Extended Bose–Hubbard model on the honeycomb bilayer at fixed chemical potential: moment bootstrap

Each site of the infinite honeycomb bilayer (one layer directly above the other) holds any number of bosons, n = b†b. A site has 3 in-plane bonds and 1 interlayer bond.
H = −Σ_in-plane (b_i†b_j + h.c.) − 2 Σ_interlayer (b_i†b_j + h.c.) + (3/2) Σ_in-plane n_i n_j + 3 Σ_interlayer n_i n_j + 6 Σ n_i(n_i − 1) − 12 Σ n_i.
Bound e, the lowest energy per site over all particle numbers.

Bounds and proved ranges are rounded outwards (lower ends down, upper ends up). Gaps come from the rounded bounds.

For a first lower bound, dropping (b_i − b_j)†(b_i − b_j) ≥ 0 and n_i n_j ≥ 0 from every bond leaves 6n(n − 1) − 17n on each site. For n = 0, 1, 2, … this convex function starts 0, −17, −22, −15, 4, so e ≥ −22.

Trial states give the upper bounds −9.793 from a mean-field product with ⟨n⟩ = 1.07 and |⟨b⟩| = 0.89; −10.106 from a product of clusters of 4 sites.

The bootstrap works with the moments of a large periodic lattice's ground state, which stays a ground state when averaged over the space group, complex conjugation and the global phase. Let 1 be a neighbour of site 0 across an in-plane bond and 2 be a neighbour across an interlayer bond, and average over the choices. Then
e = −12⟨n⟩ + 6⟨b†²b²⟩ − 3⟨b₀†b₁⟩ − 2⟨b₀†b₂⟩ + (9/4)⟨n₀n₁⟩ + (3/2)⟨n₀n₂⟩.
Minimizing this under constraints that the ground state obeys gives a lower bound. For any operators O, the matrix ⟨O†O′⟩ is positive (positivity), and ⟨[H, O]⟩ = 0 (stationarity). As no O can lower the energy, the matrix G(O, O′) = ½⟨O†[H, O′] + O′†[H, O]⟩ is positive too (stability). For example,
G(b, b) = 12⟨n⟩ − 12⟨b†²b²⟩ + 3⟨b₀†b₁⟩ + 2⟨b₀†b₂⟩ − (9/2)⟨n₀n₁⟩ − 3⟨n₀n₂⟩
G(b†, b†) = −12 + (39/2)⟨n⟩ + 12⟨b†²b²⟩ − 3⟨b₀†b₁⟩ − 2⟨b₀†b₂⟩ + (9/2)⟨n₀n₁⟩ + 3⟨n₀n₂⟩
G(n, n) = 3⟨b₀†b₁⟩ + 2⟨b₀†b₂⟩
G(b², b²) = 12⟨b†²b²⟩ − 24⟨b†³b³⟩ + 6⟨b₀†²b₀b₁⟩ + 4⟨b₀†²b₀b₂⟩ − 9⟨b₀†²b₁†b₀²b₁⟩ − 6⟨b₀†²b₂†b₀²b₂⟩
G(b†b², b†b²) = −24⟨b†³b³⟩ − 12⟨b†⁴b⁴⟩ + 6⟨b₀†²b₀b₁⟩ + 4⟨b₀†²b₀b₂⟩ − (9/2)⟨b₀†²b₁†b₀²b₁⟩ − 3⟨b₀†²b₂†b₀²b₂⟩ + 3⟨b₀†³b₀²b₁⟩ + 2⟨b₀†³b₀²b₂⟩ − (9/2)⟨b₀†³b₁†b₀³b₁⟩ − 3⟨b₀†³b₂†b₀³b₂⟩
G(b†², b†²) = −24 + 126⟨n⟩ + 132⟨b†²b²⟩ + 24⟨b†³b³⟩ − 12⟨b₀†b₁⟩ − 8⟨b₀†b₂⟩ + 36⟨n₀n₁⟩ + 24⟨n₀n₂⟩ − 6⟨b₀†²b₀b₁⟩ − 4⟨b₀†²b₀b₂⟩ + 9⟨b₀†²b₁†b₀²b₁⟩ + 6⟨b₀†²b₂†b₀²b₂⟩
G(b, b†b²) = −12⟨b†³b³⟩ + 3⟨b₀†²b₀b₁⟩ + 2⟨b₀†²b₀b₂⟩ − (9/2)⟨b₀†²b₁†b₀²b₁⟩ − 3⟨b₀†²b₂†b₀²b₂⟩

The first rung is positivity for the operators 1, b₀², b₀³, and b, b† and n on site 0 and its 4 neighbours. Later rungs add stationarity and stability, which grow with the moments in use, and these groups of operators with their adjoints (not counting any that the first rung has):
hops (8 operators): b_i†b_j, n_j on bonds at site 0
far (48 operators): b within three steps
two-step (30 operators): b_i†b_k for two-step paths that contain site 0
cubics (42 operators): b_i, n_i b_i, n_i b_j, b_i†b_j² on the hops' bonds
pairs (17 operators): b_i², b_i b_j there
quartics (25 operators): b_i†²b_i², b_i†²b_i b_j, n_i n_j there
integers: ⟨O†(n₀ − m)(n₀ − m − 1)O′⟩ is positive, for m = 0…3 and O of degree 2 or less
Each dual certificate is checked in interval arithmetic. Its residual is controlled by a priori bounds ⟨b†ᵏbᵏ⟩ ≤ 2.5, 3.5, 3.6, 2.6, … for k = 1, 2, …, which follow from G(bᵏ, bᵏ) ≥ 0.

Each row keeps the earlier constraints. Where there was a choice, the first column shows the gap that each candidate would leave, and the best was taken. Gaps to −10.106 are relative to the size of the best trial state's hopping energy, which is 4.11.
gap if added | added | moments | largest matrix | e ≥ | gap | seconds (other candidates excluded)
– | first rung | 11 | 6 | −13.565 | 84% | 0.02
– | stationarity and stability | 27 | 6 | −13.565 | 84% | 0.03
hops 24%, far 84%, two-step 46%, cubics 40%, pairs 84%, quartics 77%, integers 78% | hops | 99 | 14 | −11.094 | 24% | 0.06
far 24%, two-step 19%, cubics 18%, pairs 20%, quartics 17%, integers 24% | quartics | 216 | 39 | −10.794 | 17% | 0.2
far 17%, two-step 13%, cubics 15%, pairs 16%, integers 16% | two-step | 281 | 69 | −10.651 | 13% | 0.2
far 13%, cubics 11%, pairs 12%, integers 13% | cubics | 607 | 69 | −10.574 | 11% | 0.7
far 9.2%, pairs 11%, integers 11% | far | 1324 | 69 | −10.483 | 9.2% | 4
pairs 9.1%, integers 9.1% | integers | 1335 | 69 | −10.480 | 9.1% | 5
– | pairs | 1335 | 69 | −10.479 | 9.1% | 5
The last rung has 98 stationarity equations. Its gap is 15% without stability, 13% without hops, 12% without cubics, 11% without quartics, 11% without far, 11% without two-step, 9.4% without stationarity and still 9.1% without integers or without pairs.

Some optimal moments of the first and last rungs follow. They are uncertified, and quantities at an optimum use their unrounded values. Extremizing a moment on the last rung, with the energy held below the best trial state's, proves a range for it. A dash marks a first-rung moment that isn't in e, or a range that wasn't calculated.
moment | first rung | last rung | proved range
⟨n⟩ | 1.18 | 1.09 | 0.95 to 1.20
⟨b†²b²⟩ | 0.21 | 0.47 | 0.23 to 0.71
⟨b₀†b₁⟩ | 1.18 | 0.81 | 0.48 to 0.95
⟨b₀†b₂⟩ | 1.179 | 0.912 | –
⟨n₀n₁⟩ | 1.391 | 1.095 | –
⟨b†³b³⟩ | – | 0.072 | –
At the last optimum, G(b, b†b²)² ≤ G(b, b) G(b†b², b†b²) reads 0.594² ≤ 3.68 × 1.67. The bounds leave open whether the density is exactly 1. In all, −10.479 ≤ e ≤ −10.106. Fitted to the last rung's moments, the operator A ≈ b₀ + 1.2n₀b₀ − 0.51 Σ_in-plane b_j − 0.88 Σ_interlayer b_j + 0.036n₀ Σ_in-plane b_j + 0.22n₀ Σ_interlayer b_j − 0.018 Σ_in-plane n_j b_j + 0.41 Σ_interlayer n_j b_j has ⟨A†A⟩ = 0.025 before rounding, against 1.1 for its first term alone, so its square is a nearly tight constraint.

With stationarity, stability, hops, quartics and two-step added, at other chemical potentials:
coefficient of Σ n | e ≥ | trial state's e | ⟨n⟩
−6 | −5.12 | −4.58 | 0.54 to 0.92
−9 | −7.65 | −7.10 | 0.70 to 1.07
−15 | −14.14 | −13.56 | 1.03 to 1.39
−18 | −18.11 | −17.49 | 1.19 to 1.54